Hydrogen in a lens-shaped cavity and an electric field

Hard paraboloids keep an electron to r + z < 6 and r − z < 8, with H = −½∇² − 1/r − 0.2z, in atomic units. Enclose E, the lowest level with L_z = 1, in the 3D continuum.

Bounds are rounded outwards (lower ones down, upper ones up), as are the least and greatest ratios before they are added. Gaps come from the printed numbers.

The cavity runs from z = −4 to 3, so the free atom gives E ≥ −0.125 − 0.6.

With ξ = r + z, η = r − z and ψ = (x + iy) f(ξ)g(η), r(H − ε)ψ/ψ = α(ξ) + β(η) − 1, where
  αf = −ξf″ − 2f′ + (−0.05ξ² − ½εξ)f,
  βg = −ηg″ − 2g′ + (0.05η² − ½εη)g.
For positive f and g that vanish at the wall, min α + min β ≥ 1 proves E ≥ ε, and max α + max β ≤ 1 proves E ≤ ε, since (H − ε)ψ/ψ then has one sign (Barta). Put ξ = 6t in f and η = 8t in g, with derivatives in t from now on. When a quotient's numerator and denominator are expanded in t^j(1 − t)^(n − j), it is a weighted mean of the ratios of their coefficients.

At ε = 0.02:
  3αf = −0.5t f″ − f′ − (0.18t + 5.4t²)f, and a finite α needs f″(1) = −2f′(1),
  f = (1 − t)(8 + t + 2t² − 2t³ − 4t⁴ + 2t⁵) = 8 − 7t + t² − 4t³ − 2t⁴ + 6t⁵ − 2t⁶,
  α = (7 + 2.56t − 15.38t² + 42.24t³ − 52.44t⁴ + 11.52t⁵ + 21.24t⁶ − 10.8t⁷)/[3(8 + t + 2t² − 2t³ − 4t⁴ + 2t⁵)],
  with ratios 7/24 ≈ 0.2917, 51.56/171 ≈ 0.3015, 146.98/528 ≈ 0.2784, 248.74/909 ≈ 0.2736, 258.92/924 ≈ 0.2802, 139.24/543 ≈ 0.2564, 43.38/168 ≈ 0.2582, 5.94/21 ≈ 0.2829.
  βg = −0.125t g″ − 0.25g′ − (0.08t − 3.2t²)g, and a finite β needs g″(1) = −2g′(1),
  g = (1 − t)(10 − 20t + 7t² + 20t³ − 28t⁴ + 15t⁵ − 3t⁶) = 10 − 30t + 27t² + 13t³ − 48t⁴ + 43t⁵ − 18t⁶ + 3t⁷,
  β = (7.5 − 13.55t + 1.35t² + 23.19t³ − 52.7t⁴ + 87.24t⁵ − 90.8t⁶ + 48.24t⁷ − 9.6t⁸)/(10 − 20t + 7t² + 20t³ − 28t⁴ + 15t⁵ − 3t⁶),
  with ratios 7.5/10 ≈ 0.7500, 46.45/60 ≈ 0.7742, 116.5/147 ≈ 0.7925, 166.74/202 ≈ 0.8254, 134.25/177 ≈ 0.7585, 81.09/103 ≈ 0.7873, 32.32/39 ≈ 0.8287, 6.76/9 ≈ 0.7511, 0.87/1 ≈ 0.8700.
Since 0.256 + 0.750 > 1, E ≥ 0.02.

At ε = 0.07:
  3αf = −0.5t f″ − f′ − (0.63t + 5.4t²)f,
  f = (1 − t)(28 + 9t + 6t² − 7t³ − 18t⁴ + 9t⁵) = 28 − 19t − 3t² − 13t³ − 11t⁴ + 27t⁵ − 9t⁶,
  α = (19 + 10.36t − 50.87t² + 163.62t³ − 216.99t⁴ + 49.14t⁵ + 91.53t⁶ − 48.6t⁷)/[3(28 + 9t + 6t² − 7t³ − 18t⁴ + 9t⁵)],
  with ratios 19/84 ≈ 0.2262, 143.36/615 ≈ 0.2331, 410.29/1944 ≈ 0.2111, 729.67/3414 ≈ 0.2137, 800.99/3522 ≈ 0.2274, 425.59/2088 ≈ 0.2038, 134.13/648 ≈ 0.2070, 17.19/81 ≈ 0.2122.
  βg = −0.125t g″ − 0.25g′ − (0.28t − 3.2t²)g,
  g = (1 − t)(74 − 145t + 59t² + 110t³ − 153t⁴ + 77t⁵ − 14t⁶) = 74 − 219t + 204t² + 51t³ − 263t⁴ + 230t⁵ − 91t⁶ + 14t⁷,
  β = (54.75 − 118.97t + 102.65t² + 2.23t³ − 221.75t⁴ + 492.84t⁵ − 511.16t⁶ + 250.32t⁷ − 44.8t⁸)/(74 − 145t + 59t² + 110t³ − 153t⁴ + 77t⁵ − 14t⁶),
  with ratios 54.75/74 ≈ 0.7399, 319.03/447 ≈ 0.7137, 802.86/1116 ≈ 0.7194, 1185.76/1563 ≈ 0.7586, 997.7/1387 ≈ 0.7193, 583.19/814 ≈ 0.7164, 233.54/311 ≈ 0.7509, 51.78/72 ≈ 0.7192, 6.11/8 ≈ 0.7638.
Since 0.234 + 0.764 < 1, E ≤ 0.07.

Polynomials fitted to flatten α and β do better, and are checked exactly. Numerical solutions guide the fits and each ε. The ranges are taken at ε ≈ E, and gaps are relative to the rise 0.171 above the free level. Degree 2 gave no enclosure.
degree | range of α | range of β | lower | upper | relative gap | seconds
3 | 0.35 | 0.58 | −0.33 | 0.25 | 3.4 | 0.2
4 | 0.15 | 0.16 | −0.04 | 0.12 | 0.94 | 0.2
6 | 0.0024 | 0.023 | 0.040 | 0.053 | 0.076 | 0.08
8 | 1.4e-4 | 6.4e-4 | 0.04551 | 0.04588 | 0.0022 | 0.09
11 | 2.8e-7 | 1.6e-6 | 0.04569594 | 0.04569685 | 5.3e-6 | 0.1
15 | 1.1e-11 | 1.1e-9 | 0.04569639230 | 0.04569639282 | 3.0e-9 | 0.3
α and β approach the separation constants 0.2479 and 0.7521 (uncertified).

Varying the limit on r + z:
limit on r + z | lower | upper
4.2 | 0.29784 | 0.29785
5.4 | 0.11704 | 0.11705
6 | 0.04569 | 0.04570
8.4 | −0.18619 | −0.18618